Raising a lower bound with T1 and T2 operators, a few at a time: 5 electrons in 4 orbitals of NC···Cl···SCH₃ with Cl 2.47 Å from C2 and 2.30 Å from S

The reacting complex NC···Cl···SCH₃, with Cl 2.47 Å from C2 and 2.30 Å from S, in a straight line. We keep 5 electrons in 4 atom-centred combinations of ROHF/6-31G* orbitals of the doublet, and freeze the other 50. They are 1 = p(Cl→S), 2 = p(S→Cl), 3 = pz(S), 4 = sp(C2).

Let a_p and b_p remove an up and a down electron from orbital p, and E_pq = a_p†a_q + b_p†b_q. Then H = Σ h_pq E_pq + ½ Σ (pq|rs) (E_pq E_rs − δ_qr E_ps) is defined by these rounded integrals, with h_pq = h_qp and (pq|rs) = (qp|rs) = (rs|pq). Any others are set to zero. That can drop small repulsion integrals, apart from their mean field, which we add to h. With that and the rounding, this H is only a model of the active space. Energies are in millihartree.
h11 = −1700, h22 = −1729, h33 = −1643, h44 = −1271, h12 = −182, h14 = 94, h24 = 4
(11|11) = 582, (11|22) = 297, (11|33) = 243, (11|44) = 245, (22|22) = 516, (22|33) = 437, (22|44) = 129, (33|33) = 479, (33|44) = 120, (44|44) = 661
(12|12) = 9, (14|14) = 2, (23|23) = 30
(11|12) = 14, (11|14) = 6, (22|12) = 12, (22|14) = 3, (22|24) = −3, (33|12) = 2, (33|14) = 2, (33|24) = −3, (44|12) = −4, (44|24) = −8

E₀ is the lowest energy of this finite-basis H for 5 electrons with total spin 1/2. ⟨H⟩ is linear in the moments γ_pq = ⟨E_pq⟩ and Γ(pq|rs) = ⟨E_pq E_rs⟩ − δ_qr γ_ps, the spin-free one- and two-electron reduced density matrices (RDMs). As H is real, we can take the state to be real, with γ_pq = γ_qp and Γ(pq|rs) = Γ(rs|pq) = Γ(qp|sr). Minimizing ⟨H⟩ over all values of the moments that meet a chosen set of necessary conditions is a semidefinite program, and gives a lower bound (the variational 2-RDM method, or bootstrap).

Our operators are the excitations E_pq, the triplet excitations M_pq = √6 b_p†a_q, the singlet pairs S_pq = b_q a_p + b_p a_q, the triplet pairs T_pq = √6 a_q a_p, the hole pairs S† and T†, and c_p = √2 a_p and c†. The square roots only clear fractions. Averaging a state over all directions of its spin leaves γ and Γ unchanged, so we always do so, for trial states too. Then γ and Γ determine the averages of our operators' products, through ⟨a_p†a_q⟩ = γ_pq/2, ⟨a_p†b_r†b_s a_q⟩ = [2Γ(pq|rs) + Γ(ps|rq)]/6 and ⟨a_p†a_r†a_s a_q⟩ = [Γ(pq|rs) − Γ(ps|rq)]/6, and the same with a and b exchanged.

The N-representability conditions that we impose are:
- Sum rules, two for the number of electrons and one for the total spin: Σ γ_pp = 5, Σ_r Γ(pq|rr) = 4γ_pq and Σ Γ(pq|qp) = −4.
- The square O†O has ⟨O†O⟩ ≥ 0 for every real combination O of the operators in a chosen basis, so that their moment matrix ⟨A†B⟩ is positive semidefinite. It has a block for each type of operator, and the constant 1 counts as type E. Complete blocks give the P (S, T), Q (S†, T†) and G (E, M) conditions.

For a cubic operator O, the three-body terms cancel in the anticommutator {O†, O} = O†O + OO†, which we take as its square. So ⟨{O†, O}⟩ ≥ 0 is one more condition on the same moments (Erdahl). Cubic operators in the basis get blocks of their own, with entries ⟨{A†, B}⟩. The blocks Ec and Ma hold the products E_pq c_r (spin 1/2) and M_pq a_r (spin 3/2), and if complete they give the T2 condition. Sc and Ta hold S_pq c_r (spin 1/2) and T_pq a_r (spin 3/2), and give T1. Not all are independent, as S_pq c_r + S_qr c_p + S_rp c_q = 0.

This H is small enough to diagonalize, so we do that first. To make a trial state, we take the main kets of the exact lowest state, and optimize and round their amplitudes. This trial state, which we don't normalize, gives an upper bound. In its kets, pq creates the singlet pair a_p†b_q† + a_q†b_p†, pp creates a_p†b_p†, and a lone p creates a_p†.
ψ = 200|11 33 4⟩ + 172|12 33 4⟩ + 92|22 33 4⟩ + 51|11 33 2⟩ + 46|33 44 1⟩ + 46|33 44 2⟩ − 38|14 33 2⟩ − 21|22 33 1⟩ − 15|11 22 4⟩ − 5|22 44 1⟩
Its energy is U ≈ −5540.353, and its correlation energy, counted from the determinant of its most occupied natural orbitals, is 21. The orbitals hold 1.25, 0.75, 2.00 and 1.01 electrons, each rounded separately. By the gap we mean U minus the lower bound, and by a gain or loss a rise or fall of the lower bound. We also use E₀ to judge our progress and decide when to stop.

We start with every linear and quadratic operator in the basis. The bound is then −5541.510.

At each step we look for single operators or small groups that would rule out the current minimizer, and shortlist them, mainly by cheap estimates that use ψ. We try each candidate by solving again, and keep the one that raises the bound most per operator. Those that we show or work through are picked afterwards: the winner, and a sample that favours large gains and violations. Choices are made before rounding, and ties or very near ties are broken arbitrarily. Gains, losses and computed bounds follow from the rounded gaps, so a very small gain or loss shows as zero. Moments, matrix entries, weights and other diagnostics are each rounded from unrounded values, so they can disagree in the last digits, or show as zero when small. Numbers are computed in floating point unless they are called proved. Proved bounds are rounded outwards, and the windows between them come from the printed numbers, as do percentages. By the minimizer we mean the optimal moments, taken near their analytic centre if they aren't unique.

The dual solution is a certificate: it writes ⟨H⟩ as the bound plus nonnegative terms, such as weighted squares. A term's slack is its value in ψ, so the slacks add up to the gap and show where the bound, or ψ, falls short. In a tight certificate, an operator's square can therefore have a large weight only if the operator nearly annihilates ψ. A certificate's split into squares isn't unique, so squares that we quote in different places can come from different splits. In tables, O combines the new operators, and perhaps some already in the basis, so that its square has a negative average at the minimizer.

Step 1. The gap is 1.157. We try 16 candidates, and show 9.
Terms with most slack, taking at most one from each block: the square of M12 − 0.89 M21 + 0.86 M22 − 0.54 M11 + … with weight 31 has 0.44; the square of E44 − 0.36 E22 − 0.28 E12 − 0.88 + … with weight 210 has 0.42; the square of S11† + 0.62 S24† − 0.61 S22† − 0.54 S44† + … with weight 29 has 0.19.
add | O | ⟨{O†, O}⟩ | in ψ | gain
E41c2, E41c4, E42c1, E42c2, E44c2 | E42c1 − 0.6 E41c2 − 0.3 E44c2 + 0.1 E41c4 − 0.1 E42c2 | −0.012 | 0.031 | 0.007
M11a3, M12a3, M13a4, M43a4 | M12a3 − 0.5 M11a3 + 0.16 M13a4 + 0.1 M43a4 | −0.0092 | 0.028 | 0.015
M12a4, M21a2, M22a4, M41a4 | M21a2 + 0.4 M12a4 − 0.2 M41a4 − 0.1 M22a4 | −0.019 | 0.018 | 0.066
M12a4, M21a2, M22a4, M41a4, M42a4 | M21a2 + 0.4 M12a4 − 0.2 M41a4 − 0.1 M22a4 + 0.06 M42a4 | −0.030 | 0.010 | 0.176
M21a2, M21a4, M41a4 | M21a2 − 0.34 M21a4 − 0.1 M41a4 | −0.0061 | 0.028 | 0.004
S12c4, S24c1 | S24c1 + 0.33 S12c4 | −0.0014 | 0.0039 | 0.000
S14c2, S22c4, S24c1, S44c1, S44c2 | S24c1 − 0.8 S14c2 − 0.8 S44c1 − 0.7 S44c2 + 0.3 S22c4 | −0.14 | 0.012 | 0.359
S14c2, S22c4, S24c1, S44c2 | S24c1 − 0.7 S44c2 − 0.6 S14c2 + 0.2 S22c4 | −0.067 | 0.0066 | 0.111
S14c2, S24c1 | S24c1 − 0.5 S14c2 | −0.0032 | 0.0082 | 0.000
We keep S14c2, S22c4, S24c1, S44c1 and S44c2.

Step 2. The gap is 0.798. We try 13 candidates, and show 5.
Slack in each block or other part of the certificate, leaving out any that rounds to zero: E 0.26, M 0.27, S 0.02, S† 0.18, T† 0.03, Sc 0.04.
The minimizer has Γ(22|33) = 1.478 (1.490 in ψ) and γ22 = 0.7521 (0.7486 in ψ). For A = S22c3, B = S12c3 and C = S14c3,
⟨{A†, A}⟩ = 8 − 8γ22 − 4γ33 + 4Γ(22|22) + 4Γ(22|33) = 0.522
⟨{A†, B}⟩ = −4γ12 + 4Γ(12|22) + 2Γ(12|33) = 1.098, ⟨{B†, B}⟩ = 4 − 2γ11 − 2γ22 − 2γ33 + 2Γ(11|22) + Γ(11|33) + 2Γ(12|21) + Γ(22|33) = 2.286
⟨{A†, C}⟩ = 4Γ(12|42) = −0.01, ⟨{B†, C}⟩ = −2γ24 + 2Γ(11|24) + 2Γ(12|41) + Γ(24|33) = −0.19, ⟨{C†, C}⟩ = 4 − 2γ11 − 2γ33 − 2γ44 + Γ(11|33) + 2Γ(11|44) + 2Γ(14|41) + Γ(33|44) = 1.60
So O = A − 0.5B − 0.05C has ⟨{O†, O}⟩ = −0.0090, against 0.0010 in ψ.
Adding S12c3, S14c3 and S22c3 gains 0.016, though none of them helps alone.
Other candidates:
add | O | ⟨{O†, O}⟩ | in ψ | gain
S11c2 | S44c1 − 0.8 S24c1 − 0.7 S11c2 + 0.6 S14c2 + 0.5 S44c2 | −0.013 | 0.021 | 0.027
S11c4 | S44c1 − 0.4 S11c4 + 0.3 S22c4 | −0.019 | 0.0022 | 0.249
S12c3, S22c3 | S22c3 − 0.5 S12c3 | −0.0045 | 0.0066 | 0.005
S12c3, S22c3, S44c3 | S22c3 − 0.5 S12c3 + 0.1 S44c3 | −0.0065 | 0.0016 | 0.010
We keep S11c4, which takes three electrons from p(Cl→S) and sp(C2).

Step 3. The gap is 0.549. We try 10 candidates, and show 6.
Slack by part: E 0.14, M 0.22, S 0.01, S† 0.12, Sc 0.06.
The minimizer has γ22 = 0.753 (0.749 in ψ) and γ12 = 0.870 (0.875 in ψ; coefficient −364 in ⟨H⟩). For A = S11c2, B = S22c1, C = S22c4 and D = S33c1,
⟨{A†, A}⟩ = 8 − 8γ11 − 4γ22 + 4Γ(11|11) + 4Γ(11|22) = 0.1516
⟨{A†, B}⟩ = 4γ12 − 4Γ(11|12) − 4Γ(12|22) = 0.0317, ⟨{B†, B}⟩ = 8 − 4γ11 − 8γ22 + 4Γ(11|22) + 4Γ(22|22) = 0.103
⟨{A†, C}⟩ = −4Γ(12|14) = 0.4250, ⟨{B†, C}⟩ = −4γ14 + 4Γ(14|22) = 0.226, ⟨{C†, C}⟩ = 8 − 8γ22 − 4γ44 + 4Γ(22|22) + 4Γ(22|44) = 1.500
⟨{A†, D}⟩ = −4Γ(13|23) = −0.226, ⟨{B†, D}⟩ = 4Γ(23|23) = −0.244, ⟨{C†, D}⟩ = 0, ⟨{D†, D}⟩ = 8 − 4γ11 − 8γ33 + 4Γ(11|33) + 4Γ(33|33) = 4.96
So O = A + 0.7B − 0.4C + 0.1D has ⟨{O†, O}⟩ = −0.010, against 0.0093 in ψ.
Adding S11c2, S22c1 and S33c1 gains 0.137, and separately they gain 0.026, 0.008 and 0.001.
Gains from other candidates: S11c2 → 0.026; S11c2 and S33c1 → 0.045; S11c2, S33c1 and S33c2 → 0.130; S22c1 → 0.008; S33c4 → 0.005.
We keep S11c2, S22c1 and S33c1. The new certificate has S33c1 in the square of S11c2 + 0.56 S22c1 − 0.41 S22c4 + 0.07 S33c1 + …, with weight 10.

Step 4. The gap is 0.412. We try 5 candidates, and show 3.
Terms with most slack: the square of M12 − 0.98 M21 − 0.79 M11 + 0.73 M22 + … with weight 27 has 0.18; the square of E44 − 0.53 E22 − 0.42 E12 − 0.65 + … with weight 57 has 0.05; the square of S11c2 − 0.76 S24c1 + 0.64 S14c2 − 0.61 S22c4 + … with weight 6.2 has 0.05.
The minimizer has Γ(14|41) = −0.417 (−0.427 in ψ; coefficient 2 in ⟨H⟩) and Γ(11|22) = 0.634 (0.627 in ψ). For A = M11a4, B = M22a4 and C = M42a4,
⟨{A†, A}⟩ = 3γ11 − 3Γ(11|11) − Γ(11|44) − 2Γ(14|41) = 1.3944
⟨{A†, B}⟩ = −Γ(11|22) − 2Γ(12|21) = −1.6583, ⟨{B†, B}⟩ = 3γ22 − 3Γ(22|22) − Γ(22|44) − 2Γ(24|42) = 2.1369
⟨{A†, C}⟩ = −Γ(11|24) − 2Γ(12|41) = 0.3269, ⟨{B†, C}⟩ = 3γ24 − 3Γ(22|24) − 3Γ(24|44) = 0.3296, ⟨{C†, C}⟩ = 3γ44 − Γ(22|44) − 2Γ(24|42) − 3Γ(44|44) = 3.137
So O = A + 0.8B − 0.2C has ⟨{O†, O}⟩ = −0.0020, against 0.020 in ψ.
Adding M11a4, M22a4 and M42a4 gains 0.001.
Other candidates:
add | O | ⟨{O†, O}⟩ | in ψ | gain
S33c2 | S11c2 + 0.4 S14c2 − 0.4 S24c1 − 0.33 S22c4 + 0.13 S33c1 − 0.13 S33c2 | −0.0044 | 0.0034 | 0.057
S33c4 | S44c1 − 0.3 S11c4 + 0.2 S22c4 + 0.1 S24c1 + 0.012 S33c4 | −0.00026 | 0.00057 | 0.014
We keep S33c2, which takes three electrons from p(S→Cl) and pz(S).

Step 5. The gap is 0.355. We try 4 candidates.
As a check, we then solve for each operator not yet in block Sc, with these gains: S11c3 → 0.000; S12c3 → 0.000; S12c4 → 0.000; S13c2 → 0.000; S13c4 → 0.000; S14c3 → 0.000; S22c3 → 0.000; S23c1 → 0.000; S23c4 → 0.000; S24c3 → 0.000; S33c4 → 0.027; S34c1 → 0.000; S34c2 → 0.000; S44c3 → 0.000.
The best of these is also the best of our candidates. We keep S33c4, which takes three electrons from pz(S) and sp(C2). The new certificate has S33c4 in the square of S11c2 − 0.18 S22c4 + 0.17 S22c1 + 0.15 S33c1 + 0.03 S33c4 + …, with weight 22, and its cross terms with S33c4 supply 0.81 of the coefficient 4 of Γ(14|33) in ⟨H⟩.

Step 6. The gap is 0.328. We try 7 candidates, and show 5.
Slack by part: E 0.027, M 0.163, S† 0.045, Sc 0.093.
Gains from some candidates: M11a2, M11a4, M22a4, M41a4 and M42a4 → 0.055; M11a4, M22a4, M41a4 and M42a4 → 0.007; M11a4, M22a4 and M42a4 → 0.000; S11c3, S14c3, S22c3, S24c3 and S44c3 → 0.001; S11c3, S14c3, S24c3 and S44c3 → 0.000.
A larger group can help where its members can't. So when progress is slow, we may also add many of a block's operators at once, and repeatedly drop those that the certificate needs least. Of the groups along the way that are small enough for one step (never over 14) and keep over 15% of the gain that the pruning starts with, we take the one that gains most per operator. Blocks that are hardly violated or lack fewer than four operators are left out. A dash means that the operators added gain too little to be worth pruning, or that pruning left no such group.
block | lowest eigenvalue if complete | missing operators | gain from all | group left by pruning | its gain | per operator
Ec | −0.0071 | 64 | 0.212 | E11c4, E14c1, E21c1, E21c2, E22c1, E22c2, E22c4, E24c2, E24c4, E33c1, E42c1, E42c2, E44c1, E44c2 | 0.039 | 0.0028
Ma | −0.016 | 24 | 0.135 | M11a2, M11a4, M21a4, M22a4, M41a4, M42a4 | 0.117 | 0.020
Sc | −0.0014 | 13 | 0.001 | – | – | –
We keep M11a2, M11a4, M21a4, M22a4, M41a4 and M42a4.

Step 7. The gap is 0.211. We try 11 candidates, and show 4.
Terms with most slack: the square of M12 − 0.86 M21 − 0.78 M11 + 0.62 M22 + … with weight 16 has 0.08; the square of S44c1 − 0.47 S11c2 − 0.37 S22c1 + 0.32 S14c2 + … with weight 22 has 0.039; the square of E11 − 0.91 E12 − 0.74 E22 − 0.54 + … with weight 32 has 0.024.
The minimizer has Γ(13|34) = 0.272 (0.268 in ψ; coefficient 0 in ⟨H⟩). For A = M33a4 and B = M31a3,
⟨{A†, A}⟩ = 3γ33 − 3Γ(33|33) − Γ(33|44) − 2Γ(34|43) = −0.0003
⟨{A†, B}⟩ = 2Γ(13|34) + Γ(14|33) = 0.0019, ⟨{B†, B}⟩ = 3γ33 − Γ(11|33) − 2Γ(13|31) − 3Γ(33|33) = 0.0018
So O = A − 0.6B has ⟨{O†, O}⟩ = −0.0019, against 0 in ψ.
Adding M31a3 and M33a4 gains 0.000.
Other candidates:
add | O | ⟨{O†, O}⟩ | in ψ | gain
M21a2 | (no short one found with round coefficients and a sizeable violation) | – | – | 0.008
M41a2 | M11a2 + 0.93 M22a4 + 0.91 M11a4 − 0.325 M42a4 − 0.28 M41a2 − 0.095 M21a4 | −0.00010 | 0.0017 | 0.006
S11c3, S14c3, S44c3 | S44c3 + 0.42 S14c3 + 0.06 S11c3 | −0.00093 | 0.0019 | 0.003
We keep M21a2, which takes two electrons from p(Cl→S) and p(S→Cl) and puts one into p(S→Cl).

Step 8. The gap is 0.203. We try 9 candidates, and show 6.
Gains from some candidates: M12a4 → 0.006; M31a3 → 0.000; M31a3 and M33a4 → 0.001; M33a4 → 0.001; S11c3, S14c3 and S44c3 → 0.005; S12c3, S14c3 and S44c3 → 0.002.
We again try pruning whole blocks.
block | lowest eigenvalue if complete | missing operators | gain from all | group left by pruning | its gain | per operator
Ec | −0.0043 | 64 | 0.115 | – | – | –
Ma | −0.0021 | 17 | 0.010 | – | – | –
Sc | −0.0032 | 13 | 0.022 | S11c3, S13c2, S14c3, S23c1, S44c3 | 0.019 | 0.0038
We keep M12a4, which takes two electrons from p(S→Cl) and sp(C2) and puts one into p(Cl→S).

Step 9. The gap is 0.197. We try 8 candidates, and show 5.
Slack by part: E 0.035, M 0.022, S 0.021, S† 0.027, Ma 0.026, Sc 0.066.
The minimizer has Γ(14|33) = −0.541 (−0.537 in ψ; coefficient 4 in ⟨H⟩) and Γ(11|14) = −0.1696 (−0.1672 in ψ; coefficient 12 in ⟨H⟩). For A = S44c3, B = S11c3, C = S12c3 and D = S14c3,
⟨{A†, A}⟩ = 8 − 4γ33 − 8γ44 + 4Γ(33|44) + 4Γ(44|44) = 0.2605
⟨{A†, B}⟩ = 4Γ(14|14) = 0.1423, ⟨{B†, B}⟩ = 8 − 8γ11 − 4γ33 + 4Γ(11|11) + 4Γ(11|33) = 2.5903
⟨{A†, C}⟩ = 4Γ(14|24) = −0.0449, ⟨{B†, C}⟩ = −4γ12 + 4Γ(11|12) + 2Γ(12|33) = 2.3594, ⟨{C†, C}⟩ = 4 − 2γ11 − 2γ22 − 2γ33 + 2Γ(11|22) + Γ(11|33) + 2Γ(12|21) + Γ(22|33) = 2.2742
⟨{A†, D}⟩ = −4γ14 + 2Γ(14|33) + 4Γ(14|44) = −0.6348, ⟨{B†, D}⟩ = −4γ14 + 4Γ(11|14) + 2Γ(14|33) = −0.6761, ⟨{C†, D}⟩ = −2γ24 + 2Γ(11|24) + 2Γ(12|41) + Γ(24|33) = −0.1967, ⟨{D†, D}⟩ = 4 − 2γ11 − 2γ33 − 2γ44 + Γ(11|33) + 2Γ(11|44) + 2Γ(14|41) + Γ(33|44) = 1.5855
So O = A + 0.65B − 0.6C + 0.6D has ⟨{O†, O}⟩ = −0.0046, against 0.00041 in ψ.
Adding S11c3, S12c3, S14c3 and S44c3 gains 0.014.
Other candidates:
add | O | ⟨{O†, O}⟩ | in ψ | gain
M31a3, M33a4 | M33a4 − 0.6 M31a3 | −0.0015 | 0 | 0.000
M33a4 | M33a4 − 0.14 M21a2 − 0.1 M12a4 − 0.05 M11a4 − 0.05 M21a4 + 0.04 M41a4 | −0.00010 | 0.000071 | 0.000
S11c3, S14c3, S44c3 | S44c3 + 0.42 S14c3 + 0.06 S11c3 | −0.00069 | 0.0019 | 0.003
S12c3, S14c3, S44c3 | S44c3 + 0.41 S14c3 + 0.05 S12c3 | −0.00034 | 0.0020 | 0.001
We keep S11c3, S12c3, S14c3 and S44c3. To see why S12c3 and S11c3 go together, note that S12c3|12 33 4⟩ = S11c3|11 33 4⟩ and S12c3|14 33 2⟩ = −0.5 S11c3|11 33 4⟩. In ψ, |12 33 4⟩, |14 33 2⟩ and |11 33 4⟩ have amplitudes 172, −38 and 200, so they cancel in S12c3 − 0.95 S11c3. Its square averages to 0.13 in ψ, against 2.3 for S12c3 alone. The new certificate has S11c3 in the square of S44c3 + 0.57 S14c3 + 0.56 S11c3 − 0.51 S12c3, with weight 6.0.

With 23 operators added, the bound is −5540.536 and the gap is 0.183. We stop here, after trying two more steps and undoing them, because they gain little per operator. The first one's best candidate, S22c3 and S24c3, would gain 0.003, which is only 0.0015 per operator. Adding many operators at once and pruning them gives no better small group.

Gains from completing one block: Ec → 0.110; Ma → 0.001; Sc → 0.003; Ta → 0.000.
Completing every cubic block would leave a gap of 0.065.

A cheaper search takes the candidate with the highest score per operator at each step, without trying the others. Let −v be the lowest eigenvalue that the candidate's block would have at the minimizer, and s the average in ψ of that eigenvector's square. To offset the factors √6, we divide the violations in blocks Ma and Ta by 1.5 before comparing them. From the same start, each score picks up to 17 operators, and stops sooner if it finds no candidate that fits. These are its picks, and the gap after each:
By the violation v: S14c2, S22c4, S24c1 and S44c2 → 1.046; S44c1 → 0.798; S11c4 → 0.549; S11c2 → 0.523; S22c1 and S33c1 → 0.412; S33c2 → 0.355; S33c4 → 0.328; M11a2, M11a4, M22a4 and M42a4 → 0.324; M41a4 → 0.273; M21a4 → 0.211.
By the relative violation v/(v + s): S14c2, S24c1 and S44c1 → 1.058; S11c4 → 0.820; S44c2 → 0.652; S22c4 → 0.549; S11c2 → 0.523; S33c1 → 0.504; S22c1 → 0.412; S33c2 → 0.355; S33c4 → 0.328; S11c3, S14c3, S24c3 and S44c3 → 0.328; S22c3 → 0.327; S12c3 → 0.327.
By their product v²/(v + s): S14c2, S22c4, S24c1 and S44c2 → 1.046; S44c1 → 0.798; S11c4 → 0.549; S11c2, S33c1 and S33c2 → 0.419; S22c1 → 0.355; S33c4 → 0.328; M11a2, M11a4, M22a4 and M42a4 → 0.324; M41a4 → 0.273; M21a4 → 0.211.
The search above, which also tried larger groups, and added many operators at once and pruned them, left 0.211 after 17 operators.

The sum-of-squares certificate for the conditions that we chose, rounded to rational numbers and verified in exact arithmetic, proves E₀ ≥ −5540.537. These are some of its main squares:
weight | operator | slack
48 | E11 − 0.92 E12 − 0.74 E22 − 0.8 + … | 0.025
45 | S44c1 − 0.21 S11c4 + 0.19 S14c2 − 0.17 S24c1 + … | 0.027
21 | S11c2 + 0.37 S22c1 − 0.29 S24c1 − 0.26 S44c2 + … | 0.019
13 | M11a4 + 0.99 M22a4 + 0.98 M11a2 + 0.35 M21a2 + … | 0.022
6.0 | S44c3 + 0.57 S14c3 + 0.56 S11c3 − 0.51 S12c3 | 0.003
4.2 | S22c1 − 0.88 S44c2 − 0.82 S14c2 + 0.61 S24c1 + … | 0.013
The operator E11 − 1.3 E12 takes an electron from the antibonding combination of p(Cl→S) and p(S→Cl), φ1 − 1.3φ2 (where φ_p is orbital p), which holds only 0.09 electrons. So its square averages to only 0.22 in ψ, against 1.9 for E11 alone.
Note that M11a4|12 33 4⟩ = −M22a4|12 33 4⟩. So this ket of ψ is annihilated by M11a4 + M22a4. Its square averages to 0.23 in ψ, against 1.4 for M11a4 alone.
Note that S44c3|33 44 1⟩ = −2 S14c3|11 33 4⟩. These kets have amplitudes 46 and 200 in ψ, so they cancel in S44c3 + 0.46 S14c3. Its square averages to 0.014 in ψ, against 0.26 for S44c3 alone.

With the trial state, we have proved −5540.537 ≤ E₀ ≤ −5540.353, a window of 0.184, or 0.88% of ψ's correlation energy. Our earlier diagonalization gave E₀ ≈ −5540.363, so the lower bound is off by 0.174 and the upper by 0.010.